Glauber dynamics of the three-state Potts model on the ruby lattice 3.4.6.4

Every site of the ruby lattice 3.4.6.4 (each site has 2 hexagon bonds and 2 triangle bonds) has a colour a, b or c. A configuration's weight has a factor 5/3 per bond with equal colours. At rate 1 each site is redrawn given the rest. Bound the generator's least nonzero decay rate Δ, for all large periodic systems whose sides are multiples of 6 cells.

All bounds and ranges are rounded outwards (lower limits down, upper ones up). The percentage width comes from the printed bounds.

Dobrushin's bound. A one-site difference between two coupled copies heals at rate 1. It spreads to a neighbour no faster than its influence, the total variation by which it changes that neighbour's law. So Δ ≥ 1 − Σ influence. Throughout, outside neighbours are treated as independent, even if shared or adjacent, which only adds cases. A site's law, as one neighbour (the partner) changes, with one row for each value of its odds, up to symmetry:
other neighbours | odds a:b:c without the partner | odds if the partner is a, b, c | influence (decimals rounded up)
hexagon bond:
hexagon a, triangle bc | 1:1:1 | 5:3:3, 3:5:3, 3:3:5 | 2/11
hexagon a, triangle ab | 25:15:9 | 125:45:27, 25:25:9, 5:3:3 | 0.2108
hexagon a, triangle aa | 125:27:27 | 625:81:81, 125:45:27, 125:27:45 | 0.1597
triangle bond:
hexagon ab, triangle c | 1:1:1 | 5:3:3, 3:5:3, 3:3:5 | 2/11
hexagon aa, triangle b | 25:15:9 | 125:45:27, 25:25:9, 5:3:3 | 0.2108
hexagon aa, triangle a | 125:27:27 | 625:81:81, 125:45:27, 125:27:45 | 0.1597
With the largest influences rounded up, 1 − (2·0.2108 + 2·0.2108) gives Δ ≥ 0.1568.

Pairs. Minus the generator is a sum H of projectors hₓ = 1 − (conditional average over site x), which commute unless adjacent, so H² ≥ H + Σ{h,h′} over bonds. Also {h,h′} ≥ −c(h + h′), with c the two sites' maximal correlation given the rest. The largest distinct values:
bond | their odds without each other | joint weights | c²
hexagon | 25:15:9, 25:15:9 | [[625,225,135], [225,225,81], [135,81,81]] | 0.0421
hexagon | 25:15:9, 25:9:15 | [[3125,675,1125], [1125,675,675], [675,243,675]] | 0.0374
hexagon | 25:15:9, 15:25:9 | [[125,125,45], [45,125,27], [27,45,27]] | 0.0410
hexagon | 25:15:9, 1:1:1 | [[125,75,75], [45,75,45], [27,27,45]] | 0.0373
triangle | 25:15:9, 25:15:9 | [[625,225,135], [225,225,81], [135,81,81]] | 0.0421
triangle | 25:15:9, 25:9:15 | [[3125,675,1125], [1125,675,675], [675,243,675]] | 0.0374
triangle | 25:15:9, 15:25:9 | [[125,125,45], [45,125,27], [27,45,27]] | 0.0410
triangle | 25:15:9, 1:1:1 | [[125,75,75], [45,75,45], [27,27,45]] | 0.0373
So c ≤ 0.2052 on hexagon bonds and 0.2052 on triangle bonds. Then 1 − (2·0.2052 + 2·0.2052) gives Δ ≥ 0.1792.

The coefficient of h may depend on the other sites, which h leaves alone. An exact check shows {h,h′} + ah + a′h′ ≥ 0 with these a, listed by the site's odds without its partner, for partner a, b, c:
hexagon bond: 125:27:27 → 0.2, 0.15, 0.15; 25:15:9 → 0.22, 0.2, 0.21; 27:125:27 → 0.15, 0.2, 0.15; 27:27:125 → 0.15, 0.15, 0.2; 25:9:15 → 0.22, 0.21, 0.2; 15:25:9 → 0.2, 0.22, 0.21; 1:1:1 → 0.19, 0.19, 0.19; 15:9:25 → 0.2, 0.21, 0.22; 9:25:15 → 0.21, 0.22, 0.2; 9:15:25 → 0.21, 0.2, 0.22
triangle bond: 125:27:27 → 0.2, 0.15, 0.15; 25:15:9 → 0.22, 0.2, 0.21; 27:125:27 → 0.15, 0.2, 0.15; 27:27:125 → 0.15, 0.15, 0.2; 25:9:15 → 0.22, 0.21, 0.2; 15:25:9 → 0.2, 0.22, 0.21; 1:1:1 → 0.19, 0.19, 0.19; 15:9:25 → 0.2, 0.21, 0.22; 9:25:15 → 0.21, 0.22, 0.2; 9:15:25 → 0.21, 0.2, 0.22
Over its bonds, a site's a add up, for example, to 0.2 + 0.2 + 0.2 + 0.2 = 0.8 amid hexagon ab, triangle ab; 0.2 + 0.2 + 0.2 + 0.2 = 0.8 amid hexagon ac, triangle ac; 2·0.2 + 2·0.2 = 0.8 amid hexagon aa, triangle bb; 2·0.2 + 2·0.2 = 0.8 amid hexagon aa, triangle cc; 2·0.2 + 2·0.2 = 0.8 amid hexagon bb, triangle aa; 0.2 + 0.2 + 0.2 + 0.2 = 0.8 amid hexagon bc, triangle bc; 2·0.2 + 2·0.2 = 0.8 amid hexagon bb, triangle cc; 2·0.22 + 0.15 + 0.22 = 0.81 amid hexagon cc, triangle bc. The largest possible sum is 0.81, so Δ ≥ 0.19.

Clusters. A semidefinite program shares the products in H² among the bonds and the connected sets of k sites, so that each set's Σb{h,h′} + Σah is ≥ 0 for every boundary. Then Δ ≥ 1 − Σa, summed over the sets that contain a site.
k | shapes | boundary cases | Δ ≥ (each a constant) | Δ ≥ (each a depends on the neighbours) | unknowns in the latter | seconds
2 | 2 | 110 | 0.1793 | 0.218 | 60 | 0.1
3 | 3 | 1096 | 0.194 | 0.246 | 282 | 25
Without the positive products of non-neighbours, k = 3 gives 0.243.

Upper bound. Δ ≤ ⟨H²⟩/⟨H⟩ for any test function. Take Σεₓuₓ, with u = 1, 0, 0 on a, b, c and ε of one sign. With dₓ = hₓuₓ, the ratio is 1 + 2Σ_bonds Re(ε*ε′)⟨dd′⟩/Σ_sites |ε|²⟨d²⟩. Each average lies between its extremes over all boundary conditions of a surrounding patch:
patch | ⟨d²⟩ | ⟨dd′⟩ hexagon | ⟨dd′⟩ triangle | Δ ≤
8 sites (0.02 s) | 0.164 to 0.212 | −0.0374 to −0.024 | −0.0383 to −0.025 | 0.538
10 sites (0.05 s) | 0.169 to 0.21 | −0.0368 to −0.0253 | −0.0376 to −0.027 | 0.502
12 sites (0.2 s) | 0.175 to 0.208 | −0.0363 to −0.0263 | −0.0369 to −0.028 | 0.478
Per cell, the last is 1 + (−12·0.0263 − 12·0.028)/(6·0.208). So 0.246 ≤ Δ ≤ 0.478, a width of 49% of the upper bound.